Ground-state phase diagram of the Ising model on the chain

The infinite chain has a site at every integer x, and R is the distance between two sites. Each site has a spin σ = ±1, and H = Σ J σᵢσⱼ − Σ h σᵢ, counting each pair once, with couplings labelled by symmetry class.

class | R² | example | pairs per site
1 | 1 | 0 to 1 | 1
2 | 4 | 0 to 2 | 1
5 | 25 | −4 to 1 | 1

Bound the ground-state energy per site, E₀, for all real J₁, J₂, J₅ and h.

With spatial averages M = ⟨σ⟩ and C = ⟨σᵢσⱼ⟩, the energy per site is E = −hM + J₁C₁ + J₂C₂ + J₅C₅. An inequality that holds in every state of a small cluster can be averaged over all the cluster's symmetry images. That makes it a linear constraint on these moments in any configuration, periodic or not. Below, a, b, c, … are the values on a cluster's sites, in order, and brackets give the classes of their pairs. A star marks the image under reversal of all spins.

On the pair a at −4, b at 1 [in class 5], L₁ = ⟨(1−a)(1−b)⟩ = 1 − 2M + C₅ ≥ 0.
On the pair 0, 2 [in class 2], L₂ = ⟨(1−a)(1−b)⟩ = 1 − 2M + C₂ ≥ 0.
On the pair 0, 1 [in class 1], L₃ = ⟨(1−a)(1−b)⟩ = 1 − 2M + C₁ ≥ 0.
On the straight row a at 0, b at 1, c at 2 [ab, bc in class 1; ac in 2], ⟨(a−b+c)²⟩ = 3 − 4C₁ + 2C₂ ≥ 1, as the sum is odd, so L₄ = 1 − 2C₁ + C₂ ≥ 0.
On the sites of L₄, (a+b+c)² ≥ 1 gives L₅ = 1 + 2C₁ + C₂ ≥ 0.
On the straight row a at 3, b at 2, c at 0, d at −2 [ab in 1; bc, cd in 2; da in 5], one of a = b, b = c, c = d, d ≠ a must fail. Their failure rates obey (1 − C₁)/2 + 2(1 − C₂)/2 + (1 + C₅)/2 ≥ 1, or L₆ = 2 − C₁ − 2C₂ + C₅ ≥ 0.
On the straight row a at 0, b at −2, c at 3, d at 1 [da in 1; ab, cd in 2; bc in 5], one of a = b, b = c, c = d, d ≠ a must fail. Their failure rates obey 2(1 − C₂)/2 + (1 − C₅)/2 + (1 + C₁)/2 ≥ 1, or L₇ = 2 + C₁ − 2C₂ − C₅ ≥ 0.
On the straight row a at −2, b at 0, c at 1, d at 2, e at 3, add these lines, whose means follow the arrows:
  −(b + c + d + e) → −4M
  bc + cd + de → 3C₁
  ab + bd + ce → 3C₂
  −ae → −C₅
Over 2⁵ states the least sum is −3, so L₈ = 3 − 4M + 3C₁ + 3C₂ − C₅ ≥ 0.
On the straight row a at −2, b at −1, c at 0, d at 1, e at 2, f at 3, add:
  −2(ab + bc + cd + de + ef) → −10C₁
  3(ac + df) + 2(bd + ce) → 10C₂
  6af → 6C₅
  ad + cf − 2be → 0, in a further class 3, with R² = 9
Over 2⁶ states the least sum is −10, so L₉ = 5 − 5C₁ + 5C₂ + 3C₅ ≥ 0.
On the sites of L₉, add:
  2(ab + bc + cd + de + ef) → 10C₁
  3(ac + df) + 2(bd + ce) → 10C₂
  −6af → −6C₅
  2be − (ad + cf) → 0, in class 3
Over 2⁶ states the least sum is −10, so L₁₀ = 5 + 5C₁ + 5C₂ − 3C₅ ≥ 0.
On the sites of L₉, add:
  −2(a + f) − 4(b + c + d + e) → −20M
  2(ab + bc + cd + de + ef) → 10C₁
  3(ac + df) + 2(bd + ce) → 10C₂
  −4af → −4C₅
  2be − (ad + cf) → 0, in class 3
Over 2⁶ states the least sum is −12, so L₁₁ = 6 − 10M + 5C₁ + 5C₂ − 2C₅ ≥ 0.
On the straight row a at −3, b at −2, c at −1, d at 0, e at 1, f at 2, g at 3, k at 4, add:
  −(a + c + f + k) → −4M
  −(ab + bc + cd + de + ef + fg + gk) → −7C₁
  ac + bd + ce + df + eg + fk → 6C₂
  af + bg + ck → 3C₅
Over 2⁸ states the least sum is −6, so L₁₂ = 6 − 4M − 7C₁ + 6C₂ + 3C₅ ≥ 0.

These and their starred images, with the obvious 1 − C₅ ≥ 0, enclose a polytope with 18 vertices, listed here up to reversal. As E is linear, its least value at a vertex bounds E₀ from below.

vertex | k with Lₖ = 0 | M | C₁ | C₂ | C₅ | E
I | 1, 2, 3, 4, 6, 7 | 1 | 1 | 1 | 1 | J₁ + J₂ + J₅ − h
II | 1, 1*, 3, 3*, 5, 6, 7 | 0 | −1 | 1 | −1 | J₂ − J₁ − J₅
III | 1, 2, 3, 5, 8, 11 | 1/3 | −1/3 | −1/3 | −1/3 | (−J₁ − J₂ − J₅ − h)/3
IV | 2, 2*, 4, 5, 8, 8*, 9, 10, 12, 12* | 0 | 0 | −1 | 0 | −J₂
V | 2, 3, 11 | 3/5 | 1/5 | 1/5 | 1 | (J₁ + J₂ + 5J₅ − 3h)/5
VI | 2, 4, 8, 10, 11 | 1/5 | 1/5 | −3/5 | 1 | (J₁ − 3J₂ + 5J₅ − h)/5
VII | 3, 5, 7, 8, 10, 11 | 1/5 | −3/5 | 1/5 | 1 | (J₂ + 5J₅ − 3J₁ − h)/5
VIII | 1, 2, 4, 12 | 3/7 | 3/7 | −1/7 | −1/7 | (3J₁ − J₂ − J₅ − 3h)/7
IX | 1, 2, 5, 9, 12 | 1/7 | −1/7 | −5/7 | −5/7 | (−J₁ − 5J₂ − 5J₅ − h)/7
X | 1, 1*, 4, 6, 9, 12, 12* | 0 | 3/5 | 1/5 | −1 | (3J₁ + J₂ − 5J₅)/5
XI | 1, 1*, 5, 9 | 0 | −1/5 | −3/5 | −1 | (−J₁ − 3J₂ − 5J₅)/5

Periodic structures realize these:
I: σ = +1 everywhere.
II: σ = −1 only where x ≡ 0 mod 2 (2-site cell).
III: σ = −1 only where x ≡ 0 mod 3 (3-site cell).
IV: σ = −1 only where x ≡ 0, 1 mod 4 (4-site cell).
V: σ = −1 only where x ≡ 0 mod 5 (5-site cell).
VI: σ = −1 only where x ≡ 0, 1 mod 5 (5-site cell).
VII: σ = −1 only where x ≡ 0, 2 mod 5 (5-site cell).
VIII: σ = −1 only where x ≡ 0, 1 mod 7 (7-site cell).
IX: σ = −1 only where x ≡ 0, 1, 4 mod 7 (7-site cell).
X: σ = −1 only where x ≡ 0, 1, 2, 3, 4 mod 10 (10-site cell).
XI: σ = −1 only where x ≡ 0, 1, 3, 4, 7 mod 10 (10-site cell).

As all 18 are realized, the bound is always exact. A realized vertex is a ground state wherever no adjacent vertex (in brackets) is lower, for example:
IX: 2J₂ + 2J₅ ≥ J₁ + h (III), J₁ + 5J₅ + h ≥ 2J₂ (IV), 2J₁ + 2J₂ + 2J₅ ≥ h (VIII), 26J₁ + 32J₂ + 5h ≥ 10J₅ (X), 4J₂ + 5h ≥ 2J₁ + 10J₅ (XI).
X: 2J₁ + 4J₂ + 10J₅ ≥ 5h (I), 2J₁ + 4J₂ + 10J₅ + 5h ≥ 0 (I*), J₂ ≥ 2J₁ (II), 5J₅ ≥ 3J₁ + 6J₂ (IV), 10J₅ ≥ 2J₁ + 4J₂ + 5h (VIII), 10J₅ + 5h ≥ 2J₁ + 4J₂ (VIII*), 10J₅ ≥ 26J₁ + 32J₂ + 5h (IX), 10J₅ + 5h ≥ 26J₁ + 32J₂ (IX*), J₁ + J₂ ≤ 0 (XI).
XI: 2J₂ ≥ J₁ (II), 2J₁ + 10J₅ ≥ 4J₂ + 5h (IX), 2J₁ + 10J₅ + 5h ≥ 4J₂ (IX*), J₁ + J₂ ≥ 0 (X).

The last table starts from the box in which each moment has its own range, and admits the Lₖ by cluster size. It counts the region's vertices and those that a structure realizes. The searches whose results were kept took 0.3 s.

inequalities | vertices | realized | relative volume
none | 16 | 2 | 8.28
up to 2 sites | 9 | 3 | 2.07
up to 3 sites | 11 | 5 | 1.34
up to 4 sites | 12 | 8 | 1.04
up to 5 sites | 16 | 11 | 1.02
up to 6 sites | 18 | 16 | 1.002
up to 8 sites | 18 | 18 | 1.000